A lower bound worked in full for thiazyl fluoride (FSN), (4e, 4o)

The model geometry is Cs, with these bond lengths in Å: N–S 1.45; S–F 1.67. Angle: F–S–N 116°. H is the Coulomb Hamiltonian of 4 electrons in the 4 natural orbitals of a ¹A′ CASSCF/def2-SVP solution, with 14 inner orbitals (12 a′, 2 a″) kept full.

Orbitals (Cs labels; main atomic weights):
1 (a′): in-plane π(N–S); N 2p 71%, S 3p 13%
2 (a″): π(N–S); S 3p 54%, N 2p 42%
3 (a″): π*(N–S); N 2p 57%, S 3p 40%
4 (a′): in-plane π*(N–S); S 3p 46%, N 2p 27%, non-valence 10%

With E_pq = Σ_σ a†_pσ a_qσ, and leaving out the constant energy of the nuclei and inner orbitals, H = Σ h_pq E_pq + ½ Σ (pq|rs)(E_pq E_rs − δ_qr E_ps). The integrals below, rounded to whole millihartrees (mEh), define this finite model, whose lower bounds say nothing about the continuum. Those not related to them by permutation symmetry are zero.
h₁₁ = −1855, h₂₂ = −1820, h₃₃ = −1611, h₄₄ = −1374, h₁₄ = 208, h₂₃ = −210
(11|11) = 526, (22|22) = 454, (33|33) = 523, (44|44) = 492, (11|22) = 430, (11|33) = 471, (11|44) = 483, (22|33) = 465, (22|44) = 426, (33|44) = 459
(12|12) = 20, (13|13) = 19, (14|14) = 143, (23|23) = 146, (24|24) = 17, (34|34) = 22
(11|14) = −114, (11|23) = 99, (12|13) = 7, (12|24) = 4, (12|34) = −18, (13|24) = −15, (13|34) = −6, (14|22) = −39, (14|23) = −113, (14|33) = −92, (14|44) = −62, (22|23) = 34, (23|33) = 90, (23|44) = 48, (24|34) = −4

Enclose its lowest singlet energy E by a trial state and a certificate short enough to check.

Energy bounds are rounded outwards (lower ones down, upper ones up), and floors on eigenvalues and the certificate's constant are rounded down. Gaps come from the printed energies.

The determinant Φ with occupations |2200⟩ has E₀ = 2h₁₁ + 2h₂₂ + (11|11) + (22|22) + 4(11|22) − 2(12|12) = −4690. These orthogonal functions have its spin:
E₃₂E₄₁Φ, with squared norm 4 and coupling to Φ −2(13|24) + 4(14|23) = −422
E₃₂²Φ/2, with coupling to Φ (23|23) = 146, lies −2h₂₂ + 2h₃₃ − (22|22) + (33|33) − 4(11|22) + 4(11|33) + 2(12|12) − 2(13|13) = 653 above it
E₄₁²Φ/2, with coupling to Φ (14|14) = 143
E₃₁²E₄₂²Φ/4, with coupling to Φ 0
On Φ and these, H − E₀ has the lower triangle [0; −422, 4056; 146, −416, 653; 143, −416, 0, 918; 0, −422, 143, 146, 1527]. The coefficients 1, 0.07, −0.17, −0.12, 0.05 give E ≤ −4690 − 77.5046/1.0654 ≤ −4762.74. Full CI, which is numerically exact, gives E ≤ −4766.540, so the correlation energy E₀ − E is 76.540 mEh.

On 4 electrons, H is a sum over pairs of K = (h + h′)/3 + v, where h and h′ act on the pair's two electrons and v is their repulsion. A singlet has on average 3 singlet and 3 triplet pairs. Each costs at least K's lowest eigenvalue for its spin (the D condition). The normalized pair 11 has 2×(−1855)/3 + 526 = −710.7, and 12 has (−1855 − 1820)/3 + 430 ± 20. Here are K's blocks, as rounded lower triangles, each with a floor on its eigenvalues that was proved by exact elimination.
Singlet 11, 14, 22, 23, 33, 44: [−710.7; −63.2, −450.3; 20.0, 5.7, −759.3; 9.9, −33.0, −50.9, −532.7; 19.0, −8.5, 146.0, 28.3, −551.0; 143.0, 10.4, 17.0, −5.7, 22.0, −424.0] ≥ −846.7
Singlet 12, 13, 24, 34: [−775.0; 36.0, −665.3; 34.3, −131.0, −621.7; −128.0, −28.7, −26.0, −514.0] ≥ −843.8
Triplet 12, 13, 24, 34: [−815.0; 22.0, −703.3; −26.3, 95.0, −655.7; 98.0, 16.7, −18.0, −558.0] ≥ −856.0
Triplet 14, 23: [−736.3; −3.0, −824.7] ≥ −824.9
So E ≥ −3×846.7 − 3×856.0 = −5108.1, a gap of 446% of the correlation energy.

Holes give the Q condition. The full shell has the Fock elements F₁₁ = −1855 + 526 + 2×430 − 20 + 2×471 − 19 + 2×483 − 143 = 1257, F₂₂ = −1820 + 454 + 2×430 − 20 + 2×465 − 146 + 2×426 − 17 = 1093, F₃₃ = −1611 + 523 + 2×471 − 19 + 2×465 − 146 + 2×459 − 22 = 1515, F₄₄ = −1374 + 492 + 2×483 − 143 + 2×426 − 17 + 2×459 − 22 = 1672, F₁₄ = −228 and F₂₃ = 205, and the energy tr(h + F) = −1123. Its 4 holes have −F for h and the same repulsion, and form 3 singlet and 3 triplet pairs.
Singlet 11, 14, 22, 23, 33, 44: [−312.0; −53.7, −350.3; 20.0, 5.7, −274.7; 9.9, −33.0, −48.6, −258.3; 19.0, −8.5, 146.0, 30.6, −487.0; 143.0, 19.8, 17.0, −5.7, 22.0, −622.7] ≥ −684.2
Singlet 12, 13, 24, 34: [−333.3; 37.7, −434.0; 41.0, −131.0, −478.7; −128.0, −22.0, −24.3, −581.3] ≥ −637.6
Triplet 12, 13, 24, 34: [−373.3; 23.7, −472.0; −33.0, 95.0, −512.7; 98.0, 10.0, −16.3, −625.3] ≥ −659.4
Triplet 14, 23: [−636.3; −3.0, −550.3] ≥ −636.5
So E ≥ −1123 − 3×684.2 − 3×659.4 = −5153.8, a gap of 506%.

Subtracting squares first does better. Let γ_pq = ⟨E_pq⟩ and Γ_pq,rs = Σ_στ ⟨a†_pσ a†_qτ a_sτ a_rσ⟩ = Γ_qp,sr = Γ_rs,pq in a real state, so that ⟨H⟩ = Σ h_pq γ_pq + ½ Σ (pr|qs) Γ_pq,rs. ‖B‖² is ⟨B†B⟩ summed over any spin components, and P†_pq = a†_p↑a†_q↓ + a†_q↑a†_p↓ (one term if p = q).
s₁ = ‖E₁₄ − 0.79E₂₃ − 0.33E₃₂ + 0.25E₄₁‖² = 0.0625γ₁₁ + 0.1089γ₂₂ + 0.6241γ₃₃ + γ₄₄ + 1.0625Γ₁₄,₄₁ + 0.733Γ₂₃,₃₂ + 0.5Γ₁₁,₄₄ − 1.055Γ₁₂,₄₃ − 1.745Γ₁₃,₄₂ + 0.5214Γ₂₂,₃₃
s₂ = ‖P†₂₂ − 0.77P†₂₃ + 0.16P†₃₃ + 0.09P†₁₄‖² = 2.2276 − 0.0081γ₁₁ − 1.5929γ₂₂ − 0.6185γ₃₃ − 0.0081γ₄₄ + 1.7864γ₂₃ + 0.0081Γ₁₄,₁₄ + 0.0081Γ₁₄,₄₁ + 0.5Γ₂₂,₂₂ + 0.5929Γ₂₃,₂₃ + 0.5929Γ₂₃,₃₂ + 0.0128Γ₃₃,₃₃ + 0.18Γ₁₄,₂₂ − 0.1386Γ₁₄,₂₃ − 0.1386Γ₁₄,₃₂ + 0.0288Γ₁₄,₃₃ − 1.54Γ₂₂,₂₃ + 0.16Γ₂₂,₃₃ − 0.2464Γ₂₃,₃₃
s₃ = ‖E₃₄ − 0.97E₂₁ − 0.45E₁₃‖² = 0.9409γ₁₁ + 0.2025γ₃₃ + γ₄₄ + 0.9409Γ₁₂,₂₁ + 0.2025Γ₁₃,₃₁ + Γ₃₄,₄₃ + 0.873Γ₁₁,₂₃ − 1.94Γ₁₃,₂₄ − 0.9Γ₁₄,₃₃
s₄ = ‖P†₁₁ − 0.53P†₁₄ + 0.13P†₄₄‖² = 1.5787 − 1.2809γ₁₁ − 0.2978γ₄₄ + 1.1978γ₁₄ + 0.5Γ₁₁,₁₁ + 0.2809Γ₁₄,₁₄ + 0.2809Γ₁₄,₄₁ + 0.00845Γ₄₄,₄₄ − 1.06Γ₁₁,₁₄ + 0.13Γ₁₁,₄₄ − 0.1378Γ₁₄,₄₄
s₅ = ‖P†₁₂ − 0.21P†₃₄ − 0.14P†₂₄ + 0.05P†₁₃‖² = 2.1324 − 1.0025γ₁₁ − 1.0196γ₂₂ − 0.0466γ₃₃ − 0.0637γ₄₄ + 0.301γ₁₄ − 0.1588γ₂₃ + Γ₁₂,₁₂ + Γ₁₂,₂₁ + 0.0025Γ₁₃,₁₃ + 0.0025Γ₁₃,₃₁ + 0.0196Γ₂₄,₂₄ + 0.0196Γ₂₄,₄₂ + 0.0441Γ₃₄,₃₄ + 0.0441Γ₃₄,₄₃ + 0.1Γ₁₂,₁₃ − 0.28Γ₁₂,₂₄ + 0.1Γ₁₂,₃₁ − 0.42Γ₁₂,₃₄ − 0.28Γ₁₂,₄₂ − 0.42Γ₁₂,₄₃ − 0.014Γ₁₃,₂₄ − 0.021Γ₁₃,₃₄ − 0.014Γ₁₃,₄₂ − 0.021Γ₁₃,₄₃ + 0.0588Γ₂₄,₃₄ + 0.0588Γ₂₄,₄₃
s₆ = ‖P†₂₂ + 0.43P†₁₁ + 0.29P†₃₃‖² = 1.269 − 0.1849γ₁₁ − γ₂₂ − 0.0841γ₃₃ + 0.09245Γ₁₁,₁₁ + 0.5Γ₂₂,₂₂ + 0.04205Γ₃₃,₃₃ + 0.43Γ₁₁,₂₂ + 0.1247Γ₁₁,₃₃ + 0.29Γ₂₂,₃₃
s₇ = ‖P†₂₄ + 0.3P†₁₃ + 0.12P†₁₂ + 0.02P†₃₄‖² = 2.2096 − 0.1044γ₁₁ − 1.0144γ₂₂ − 0.0904γ₃₃ − 1.0004γ₄₄ − 0.252γ₁₄ − 0.112γ₂₃ + 0.0144Γ₁₂,₁₂ + 0.0144Γ₁₂,₂₁ + 0.09Γ₁₃,₁₃ + 0.09Γ₁₃,₃₁ + Γ₂₄,₂₄ + Γ₂₄,₄₂ + 0.0004Γ₃₄,₃₄ + 0.0004Γ₃₄,₄₃ + 0.072Γ₁₂,₁₃ + 0.24Γ₁₂,₂₄ + 0.072Γ₁₂,₃₁ + 0.0048Γ₁₂,₃₄ + 0.24Γ₁₂,₄₂ + 0.0048Γ₁₂,₄₃ + 0.6Γ₁₃,₂₄ + 0.012Γ₁₃,₃₄ + 0.6Γ₁₃,₄₂ + 0.012Γ₁₃,₄₃ + 0.04Γ₂₄,₃₄ + 0.04Γ₂₄,₄₃
s₈ = ‖E₁₃ + 0.3E₃₄ − 0.16E₂₁‖² = 0.0256γ₁₁ + γ₃₃ + 0.09γ₄₄ + 0.0256Γ₁₂,₂₁ + Γ₁₃,₃₁ + 0.09Γ₃₄,₄₃ − 0.32Γ₁₁,₂₃ − 0.096Γ₁₃,₂₄ + 0.6Γ₁₄,₃₃
s₉ = ‖P†₂₃ + 0.79P†₂₂ − 0.72P†₁₄ + 0.31P†₃₃‖² = 3.757 − 0.5184γ₁₁ − 1.6241γ₂₂ − 1.0961γ₃₃ − 0.5184γ₄₄ − 2.2γ₂₃ + 0.5184Γ₁₄,₁₄ + 0.5184Γ₁₄,₄₁ + 0.31205Γ₂₂,₂₂ + Γ₂₃,₂₃ + Γ₂₃,₃₂ + 0.04805Γ₃₃,₃₃ − 1.1376Γ₁₄,₂₂ − 1.44Γ₁₄,₂₃ − 1.44Γ₁₄,₃₂ − 0.4464Γ₁₄,₃₃ + 1.58Γ₂₂,₂₃ + 0.2449Γ₂₂,₃₃ + 0.62Γ₂₃,₃₃

In ⟨H⟩ − 181s₁ − 79s₂ − 32.4s₃ − 124.1s₄ − 27s₅ − 34.2s₆ − 32s₇ − 50.2s₈ − 5s₉, these coefficients change:
constant: −2.2276×79 − 1.5787×124.1 − 2.1324×27 − 1.269×34.2 − 2.2096×32 − 3.757×5 ≥ −562.37
γ₁₁: −1855 − 0.0625×181 + 0.0081×79 − 0.9409×32.4 + 1.2809×124.1 + 1.0025×27 + 0.1849×34.2 + 0.1044×32 − 0.0256×50.2 + 0.5184×5 ≈ −1699.16
γ₂₂: −1820 − 0.1089×181 + 1.5929×79 + 1.0196×27 + 34.2 + 1.0144×32 + 1.6241×5 ≈ −1611.56
γ₃₃: −1611 − 0.6241×181 + 0.6185×79 − 0.2025×32.4 + 0.0466×27 + 0.0841×34.2 + 0.0904×32 − 50.2 + 1.0961×5 ≈ −1719.35
γ₄₄: −1374 − 181 + 0.0081×79 − 32.4 + 0.2978×124.1 + 0.0637×27 + 1.0004×32 − 0.09×50.2 + 0.5184×5 ≈ −1518
γ₁₄: 416 − 1.1978×124.1 − 0.301×27 + 0.252×32 ≈ 267.29
γ₂₃: −420 − 1.7864×79 + 0.1588×27 + 0.112×32 + 2.2×5 ≈ −542.25
Γ₁₁,₁₁: 263 − 0.5×124.1 − 0.09245×34.2 ≈ 197.79
Γ₁₂,₁₂: 430 − 27 − 0.0144×32 ≈ 402.54
Γ₁₂,₂₁: 20 − 0.9409×32.4 − 27 − 0.0144×32 − 0.0256×50.2 ≈ −39.23
Γ₁₃,₁₃: 471 − 0.0025×27 − 0.09×32 ≈ 468.05
Γ₁₃,₃₁: 19 − 0.2025×32.4 − 0.0025×27 − 0.09×32 − 50.2 ≈ −40.71
Γ₁₄,₁₄: 483 − 0.0081×79 − 0.2809×124.1 − 0.5184×5 ≈ 444.91
Γ₁₄,₄₁: 143 − 1.0625×181 − 0.0081×79 − 0.2809×124.1 − 0.5184×5 ≈ −87.4
Γ₂₂,₂₂: 227 − 0.5×79 − 0.5×34.2 − 0.31205×5 ≈ 168.84
Γ₂₃,₂₃: 465 − 0.5929×79 − 5 ≈ 413.16
Γ₂₃,₃₂: 146 − 0.733×181 − 0.5929×79 − 5 ≈ −38.51
Γ₂₄,₂₄: 426 − 0.0196×27 − 32 ≈ 393.47
Γ₂₄,₄₂: 17 − 0.0196×27 − 32 ≈ −15.53
Γ₃₃,₃₃: 261.5 − 0.0128×79 − 0.04205×34.2 − 0.04805×5 ≈ 258.81
Γ₃₄,₃₄: 459 − 0.0441×27 − 0.0004×32 ≈ 457.8
Γ₃₄,₄₃: 22 − 32.4 − 0.0441×27 − 0.0004×32 − 0.09×50.2 ≈ −16.12
Γ₄₄,₄₄: 246 − 0.00845×124.1 ≈ 244.95
Γ₁₁,₁₄: −228 + 1.06×124.1 ≈ −96.45
Γ₁₁,₂₂: 20 − 0.43×34.2 ≈ 5.29
Γ₁₁,₂₃: 14 − 0.873×32.4 + 0.32×50.2 ≈ 1.78
Γ₁₁,₃₃: 19 − 0.1247×34.2 ≈ 14.74
Γ₁₁,₄₄: 143 − 0.5×181 − 0.13×124.1 ≈ 36.37
Γ₁₂,₁₃: 198 − 0.1×27 − 0.072×32 ≈ 193
Γ₁₂,₂₄: 8 + 0.28×27 − 0.24×32 = 7.88
Γ₁₂,₃₁: 14 − 0.1×27 − 0.072×32 ≈ 9
Γ₁₂,₃₄: −30 + 0.42×27 − 0.0048×32 ≈ −18.81
Γ₁₂,₄₂: −78 + 0.28×27 − 0.24×32 = −78.12
Γ₁₂,₄₃: −226 + 1.055×181 + 0.42×27 − 0.0048×32 ≈ −23.86
Γ₁₃,₂₄: −36 + 1.94×32.4 + 0.014×27 − 0.6×32 + 0.096×50.2 ≈ 12.85
Γ₁₃,₃₄: −12 + 0.021×27 − 0.012×32 ≈ −11.82
Γ₁₃,₄₂: −226 + 1.745×181 + 0.014×27 − 0.6×32 ≈ 71.02
Γ₁₃,₄₃: −184 + 0.021×27 − 0.012×32 ≈ −183.82
Γ₁₄,₂₂: 8 − 0.18×79 + 1.1376×5 ≈ −0.53
Γ₁₄,₂₃: −36 + 0.1386×79 + 1.44×5 ≈ −17.85
Γ₁₄,₃₂: −30 + 0.1386×79 + 1.44×5 ≈ −11.85
Γ₁₄,₃₃: −12 − 0.0288×79 + 0.9×32.4 − 0.6×50.2 + 0.4464×5 ≈ −13
Γ₁₄,₄₄: −124 + 0.1378×124.1 ≈ −106.9
Γ₂₂,₂₃: 68 + 1.54×79 − 1.58×5 = 181.76
Γ₂₂,₃₃: 146 − 0.5214×181 − 0.16×79 − 0.29×34.2 − 0.2449×5 ≈ 27.84
Γ₂₃,₃₃: 180 + 0.2464×79 − 0.62×5 ≈ 196.37
Γ₂₄,₃₄: 96 − 0.0588×27 − 0.04×32 ≈ 93.13
Γ₂₄,₄₃: −8 − 0.0588×27 − 0.04×32 ≈ −10.87
Sharing each, unrounded, among its equal moments gives new integrals, and a new K.
Singlet 11, 14, 22, 23, 33, 44: [−737.20; −5.20, −714.88; 5.29, −0.38, −736.69; 1.26, −14.85, 0.71, −735.66; 14.74, −9.19, 27.84, 11.04, −628.62; 36.37, −12.59, 17.00, −5.66, 22.00, −522.09] ≥ −744.54
Singlet 12, 13, 24, 34: [−740.27; 10.62, −712.16; 9.43, 41.94, −665.24; −21.34, −53.27, −49.24, −637.44] ≥ −744.56
Triplet 12, 13, 24, 34: [−661.80; 1.62, −630.74; −1.55, −29.08, −634.19; 2.52, 41.45, −38.38, −605.20] ≥ −661.98
Triplet 14, 23: [−540.07; −3.00, −658.63] ≥ −658.71
So E ≥ −562.37 − 3×744.56 − 3×661.98 = −4781.99, a gap of 20%, and with the short trial state −4781.99 ≤ E ≤ −4762.74.

What each square buys, with the weights optimized afresh each time:
square | E ≥ with those up to it | E ≥ with all but it
s₁ | −4960.2 | −4990
s₂ | −4903.9 | −4889.4
s₃ | −4875.9 | −4805.3
s₄ | −4827.0 | −4856.2
s₅ | −4811.3 | −4816.3
s₆ | −4802.6 | −4807.7
s₇ | −4795.5 | −4796.6
s₈ | −4782.9 | −4795.5
s₉ | −4781.8 | −4782.9

A semidefinite program over all squares of aa, a†a† and a†a (DQG) certifies −4769.63 (a gap of 4.0%, in 0.02 s). Adding T1 and T2′, the sums of two squares of cubic operators whose three-electron terms cancel, gives −4767.026 (a gap of 0.63%, in 0.04 s).